BH₂⁶⁺ as an isosceles triangle with an apex of 40°: a lower bound from the local energy, built term by term

An electron moves around these fixed nuclei, with positions (x, y, z) in bohr:
  1: charge 5 at (−0.012, 0, 0)
  2: charge 1 at (0.74, 0.274, 0)
  3: charge 1 at (0.74, −0.274, 0)
E is the ground-state energy. In atomic units, without the constant repulsion between the nuclei, H = −∇²/2 + V, where V is the sum over the nuclei of −(charge)/(distance from the nucleus). Write Δ for ∇².
A variational calculation with many Gaussians gives E ≈ −15.031 (computed). The task is to prove a lower bound without a basis set.

Terms that are alike share a coefficient, and are written as sums:
  Σ is over all the nuclei
  Σ_A is over nucleus 1
  Σ_B is over nuclei 2 and 3
  Σ_K is over the pair (2, 3), 0.55 apart
  Σ_L is over the pairs (1, 2) and (1, 3), 0.80 apart
  Σ_T is over the triple (1, 2, 3)
Inside a sum, a, b and d are the electron's distances from the first, second and third nucleus. So |∇a| = 1 and Δa = 2/a, and c = ∇a·∇b is the cosine of the angle between the directions to the two nuclei. Also r² = x² + y² + z².

The local energy of φ = exp(−S) is
  W = Hφ/φ = V + ΔS/2 − |∇S|²/2.
For any state ψ, integration by parts gives ⟨ψ|H − W|ψ⟩ = ∫|∇ψ − ψ∇φ/φ|²/2 ≥ 0, so E ≥ inf W (Barta's inequality). Here S must be finite inside the region. It may have cusps, but no kink across a surface, which would add a delta function to W. W is concave in the coefficients of S, so optimizing them is a convex problem with one constraint for each configuration, and only a few constraints are active. Adding a multiple of f to S changes W at the rate Δf/2 − ∇S·∇f. It can raise the best bound by at most its coefficient times the sum of these rates, weighted by the active constraints' Lagrange multipliers. Limits are for ε → 0⁺. Where W diverges, the constraint is that its leading coefficient is not negative, and the rates are those of that coefficient. The rates use the printed coefficients. Multipliers and optimized values are only computed. The multipliers add up to 1, apart from those where W diverges, and negligible ones are left out. “Proved” means that W ≥ the bound was verified for all configurations by interval arithmetic on boxes, with 1/r as a coordinate far away, and with each pole bounded through its coefficient. Proved bounds are rounded down, and the gaps and their percentages come from the bounds and E as printed.

Start with S = α Σ_A(a) + β Σ_B(a), a product of orbitals on all the nuclei. W's poles at the nuclei must not be negative, so α ≥ 5 and β ≥ 1. But far away all the ∇a are parallel, so |∇S|² tends to at least 49, and the best bound is only −49/2. S needs each cusp only near its own nucleus.

Each new term comes from a scan of simple ones, with additive constants sized from the variational calculation. Every candidate in turn is added, with all the coefficients roughly optimized, and one is picked by how close its bound comes to the computed E, with a penalty for a long formula. The other candidates shown are sampled afterwards, favouring those that gain, but leaving out any that beat it or nearly tie. Pairs of the candidates shown are tried too, though some may be skipped. A pair is kept only if it looks clearly better than those tried that include the term picked and have no tiny coefficient. The search also tries dropping a term that it added earlier. These tries are reported only when they are adopted.

Round 1. About 170 candidates are tried for a term γf, including these:
  f = z²/√(0.02 + r²), Δf = −7z²/((0.02 + r²)√(0.02 + r²)) + 3r²z²/((0.02 + r²)²√(0.02 + r²)) + 2/√(0.02 + r²).
  f = Σ_T(abd/(a + b + d)³).
  f = ln(10 Σ_A(exp(−2.5a)) + Σ_B(exp(−2.5a))).
  f = Σ_L((a − b)³), Δf = Σ_L(−6a²/b + 30a + 6b²/a − 30b − 12ac + 12bc).
With all the coefficients optimized again:
  f | best γ | bound
  z²/√(0.02 + r²) | no gain (meaning under about 1% of what is left to gain)
  Σ_T(abd/(a + b + d)³) | 9.9 | −17.43
  ln(10 Σ_A(exp(−2.5a)) + Σ_B(exp(−2.5a))) | −1.1 | −15.18
  Σ_L((a − b)³) | no gain
Keep ln(10 Σ_A(exp(−2.5a)) + Σ_B(exp(−2.5a))), so that S = α Σ_A(a) + β Σ_B(a) + γ ln(10 Σ_A(exp(−2.5a)) + Σ_B(exp(−2.5a))).
With γ = −1.1, β = 0.04 and α = 2.35, E ≥ −15.189 is proved, which leaves a gap of 0.16 to the computed E.
At the optimum, the active constraints are:
  (1) (0.2, 0, 0.28), 0.35 from nucleus 1: multiplier 0.66
  (2) (−0.12, 0, 0), 0.11 from nucleus 1: multiplier 0.34

Round 2. About 170 candidates are tried for a term δf, including these:
  f = Σ_L(1/(a + b)), Δf = Σ_L(−2/(a(a + b)²) − 2/(b(a + b)²) + 4(1 + c)/(a + b)³).
  f = 1/Σ(a), for which, with m for the sum, ∇m = Σ((1)∇a), Δm = Σ(2/a) and Δf = 2|∇m|²/m³ − Δm/m².
  f = Σ_T(ln(a + b + d)).
  f = ln(Σ(1/(0.1 + a)²)), for which, with m for the sum, ∇m = Σ((−2/(0.1 + a)³)∇a), Δm = Σ(6/(0.1 + a)⁴ − 4/(a(0.1 + a)³)) and Δf = Δm/m − |∇m|²/m².
  f = z²/(0.02 + r²)², Δf = 2/(0.02 + r²)² − 28z²/(0.02 + r²)³ + 24r²z²/(0.02 + r²)⁴.
  f = z²/√(0.2 + r²), Δf = −7z²/((0.2 + r²)√(0.2 + r²)) + 3r²z²/((0.2 + r²)²√(0.2 + r²)) + 2/√(0.2 + r²).
With all the coefficients optimized again:
  f | rates at (1), (2) | weighted sum | best δ | bound
  Σ_L(1/(a + b)) | 3.2, 7.0 | 4.5 | 0.019 | −15.106
  1/Σ(a) | 0.068, 2.2 | 0.79 | 0.052 | −15.150
  Σ_T(ln(a + b + d)) | 0.54, −3.0 | −0.66 | −0.071 | −15.145
  ln(Σ(1/(0.1 + a)²)) | 10, −12 | 2.5 | 0.0020 | −15.180
  z²/(0.02 + r²)² | 21, 850 | 300 | 0.000021 | −15.179
  z²/√(0.2 + r²) | −2.8, 2.2 | −1.1 | −0.0088 | −15.178
Keep Σ_L(1/(a + b)), so that S = α Σ_A(a) + β Σ_B(a) + γ ln(10 Σ_A(exp(−2.5a)) + Σ_B(exp(−2.5a))) + δ Σ_L(1/(a + b)).
With δ = 0.02, γ = −1.1, β = 0.063 and α = 2.385, E ≥ −15.108 is proved, which leaves a gap of 0.077.
At the optimum, the active constraints are:
  (1) (0.17, 0, 0.37), 0.41 from nucleus 1: multiplier 0.87
  (2) (−0.19, 0, 0), 0.18 from nucleus 1: multiplier 0.13
  (3) (ε − 0.012, 0, 0), on nucleus 1: εW → α − 2.43γ − 3.12δ − 5 (to three digits), multiplier 2.1

Round 3. About 160 candidates are tried for a term ηf, including these:
  f = ln(2 Σ_A(exp(−5a)) + Σ_B(exp(−5a))).
  f = 1/(0.05 + r²), Δf = 8r²/(0.05 + r²)³ − 6/(0.05 + r²)².
  f = Σ_L((a − b)⁴), Δf = Σ_L(8(a − b)³/a − 8(a − b)³/b + 24(1 − c)(a − b)²).
  f = Σ_B(ln(0.02 + a²)), Δf = Σ_B(6/(0.02 + a²) − 4a²/(0.02 + a²)²).
  f = ln(Σ(exp(−10a))), for which, with m for the sum, ∇m = Σ((−10 exp(−10a))∇a), Δm = Σ((100 − 20/a) exp(−10a)) and Δf = Δm/m − |∇m|²/m².
  f = Σ_K(ln(0.2 + (a − b)²)), Δf = Σ_K(4(a − b)/(a(0.2 + (a − b)²)) − 4(a − b)/(b(0.2 + (a − b)²)) + 4(1 − c)/(0.2 + (a − b)²) + 8(a − b)²(c − 1)/(0.2 + (a − b)²)²).
  f = Σ_L((a − b)³).
With all the coefficients optimized again:
  f | rates at (1), (2), (3) | weighted sum | best η | bound
  ln(2 Σ_A(exp(−5a)) + Σ_B(exp(−5a))) | 13, −1.7, −4.9 | 0.80 | 0.047 | −15.074
  1/(0.05 + r²) | 88, 88, 0 | 88 | 0.00014 | −15.097
  Σ_L((a − b)⁴) | 3.0, −17, −4.1 | −8.2 | −0.0038 | −15.079
  Σ_B(ln(0.02 + a²)) | −0.43, −18, 0 | −2.7 | −0.0010 | −15.104
  ln(Σ(exp(−10a))) | 29, −4.2, −10 | 3.7 | 0.0072 | −15.091
  Σ_K(ln(0.2 + (a − b)²)) | 2.8, 1.6, 0 | 2.6 | 0.0026 | −15.100
  Σ_L((a − b)³) | −5.3, 16, 3.8 | 5.4 | 0.0052 | −15.086
Keep ln(2 Σ_A(exp(−5a)) + Σ_B(exp(−5a))), so that S = α Σ_A(a) + β Σ_B(a) + γ ln(10 Σ_A(exp(−2.5a)) + Σ_B(exp(−2.5a))) + δ Σ_L(1/(a + b)) + η ln(2 Σ_A(exp(−5a)) + Σ_B(exp(−5a))).
With η = 0.05, δ = 0.02, γ = −1.33, β = 0.053 and α = 2.071, E ≥ −15.077 is proved, which leaves a gap of 0.046.
At the optimum, the active constraints are:
  (1) (0.07, 0, 0.34), 0.35 from nucleus 1: multiplier 0.89
  (2) (−0.19, 0, 0), 0.18 from nucleus 1: multiplier 0.06
  (3) (0.44, 0.27, 0), 0.30 from nucleus 2: multiplier 0.05
  (4) (ε − 0.012, 0, 0), on nucleus 1: εW → α − 2.43γ − 3.12δ − 4.91η − 5 (to three digits), multiplier 2

Round 4. About 150 candidates are tried for a term ζf, including these:
  f = Σ_B(a²/(1 + a)), Δf = Σ_B(6/(1 + a) − 6a/(1 + a)² + 2a²/(1 + a)³).
  f = Σ_K(ab/(0.3 + a + b)), Δf = Σ_K(2a/(b(0.3 + a + b)) + 2b/(a(0.3 + a + b)) + 2c/(0.3 + a + b) − 2a(2 + c)/(0.3 + a + b)² − 2b(2 + c)/(0.3 + a + b)² + 4ab(1 + c)/(0.3 + a + b)³).
  f = Σ_K(ab/(0.1 + a + b)), Δf = Σ_K(2a/(b(0.1 + a + b)) + 2b/(a(0.1 + a + b)) + 2c/(0.1 + a + b) − 2a(2 + c)/(0.1 + a + b)² − 2b(2 + c)/(0.1 + a + b)² + 4ab(1 + c)/(0.1 + a + b)³).
  f = Σ_L((a − b)⁴).
  f = x²/(0.2 + r²)², Δf = 2/(0.2 + r²)² − 28x²/(0.2 + r²)³ + 24r²x²/(0.2 + r²)⁴.
  f = Σ_L(a/(1 + b)), Δf = Σ_L(2/(a(1 + b)) − 2a/(b(1 + b)²) − 2c/(1 + b)² + 2a/(1 + b)³).
The rates are left out, because not all their weighted sums are reliable.
With all the coefficients optimized again:
  f | best ζ | bound
  Σ_B(a²/(1 + a)) | 0.0072 | −15.0728
  Σ_K(ab/(0.3 + a + b)) | −0.076 | −15.0736
  Σ_K(ab/(0.1 + a + b)) | −0.068 | −15.0731
  Σ_L((a − b)⁴) | −0.0019 | −15.0675
  x²/(0.2 + r²)² | no gain
  Σ_L(a/(1 + b)) | −0.066 | −15.0685
Keep Σ_L((a − b)⁴), so that S = α Σ_A(a) + β Σ_B(a) + γ ln(10 Σ_A(exp(−2.5a)) + Σ_B(exp(−2.5a))) + δ Σ_L(1/(a + b)) + η ln(2 Σ_A(exp(−5a)) + Σ_B(exp(−5a))) + ζ Σ_L((a − b)⁴).
With ζ = −0.002, η = 0.04, δ = 0.02, γ = −1.225, β = 0.0593 and α = 2.269, E ≥ −15.069 is proved, which leaves a gap of 0.038.
At the optimum, the active constraints are:
  (1) (0.01, 0, 0.3), 0.30 from nucleus 1: multiplier 0.9
  (2) (0.11, 0, 0), 0.12 from nucleus 1: multiplier 0.05
  (3) (0.45, 0.24, 0), 0.29 from nucleus 2: multiplier 0.03
  (4) (0.93, 0.31, 0), 0.19 from nucleus 2: multiplier 0.02
  (5) (ε − 0.012, 0, 0), on nucleus 1: εW → α − 2.43γ − 3.12δ − 4.91η − 4.1ζ − 5 (to three digits), multiplier 1.6

Round 5. About 150 candidates are tried for a term κf, including these:
  f = ln(Σ(exp(−10a))).
  f = ln(0.02 + r²), Δf = 6/(0.02 + r²) − 4r²/(0.02 + r²)².
  f = ln(0.1 Σ_A(exp(−5a)) + Σ_B(exp(−5a))).
  f = ln(0.2 Σ_A(exp(−2.5a)) + Σ_B(exp(−2.5a))).
  f = Σ_B(ln(0.2 + a²)), Δf = Σ_B(6/(0.2 + a²) − 4a²/(0.2 + a²)²).
  f = (x³ − 3xy²)/(0.02 + r²)², Δf = −36x³/(0.02 + r²)³ + 108xy²/(0.02 + r²)³ + 24r²x³/(0.02 + r²)⁴ − 72r²xy²/(0.02 + r²)⁴.
  f = Σ_T(ln(a + b + d)).
The rates are left out, because not all their weighted sums are reliable.
With all the coefficients optimized again:
  f | best κ | bound
  ln(Σ(exp(−10a))) | −0.0016 | −15.065
  ln(0.02 + r²) | −0.00021 | −15.066
  ln(0.1 Σ_A(exp(−5a)) + Σ_B(exp(−5a))) | 0.0039 | −15.063
  ln(0.2 Σ_A(exp(−2.5a)) + Σ_B(exp(−2.5a))) | 0.019 | −15.062
  Σ_B(ln(0.2 + a²)) | −0.0015 | −15.066
  (x³ − 3xy²)/(0.02 + r²)² | −0.000019 | −15.067
  Σ_T(ln(a + b + d)) | −0.0035 | −15.066
Keep ln(0.2 Σ_A(exp(−2.5a)) + Σ_B(exp(−2.5a))), so that S = α Σ_A(a) + β Σ_B(a) + γ ln(10 Σ_A(exp(−2.5a)) + Σ_B(exp(−2.5a))) + δ Σ_L(1/(a + b)) + η ln(2 Σ_A(exp(−5a)) + Σ_B(exp(−5a))) + ζ Σ_L((a − b)⁴) + κ ln(0.2 Σ_A(exp(−2.5a)) + Σ_B(exp(−2.5a))).
With κ = 0.019, ζ = −0.0042, η = 0.032, δ = 0.02, γ = −1.2, β = 0.0777 and α = 2.302, E ≥ −15.064 is proved, which leaves a gap of 0.033.
The search went further, but those steps are left out, as each gained little or was not proved.

In all, S = 2.302 Σ_A(a) + 0.0777 Σ_B(a) − 1.2 ln(10 Σ_A(exp(−2.5a)) + Σ_B(exp(−2.5a))) + 0.02 Σ_L(1/(a + b)) + 0.032 ln(2 Σ_A(exp(−5a)) + Σ_B(exp(−5a))) − 0.0042 Σ_L((a − b)⁴) + 0.019 ln(0.2 Σ_A(exp(−2.5a)) + Σ_B(exp(−2.5a)))
gives E ≥ −15.064. The gap is 0.22% of the binding energy, −E.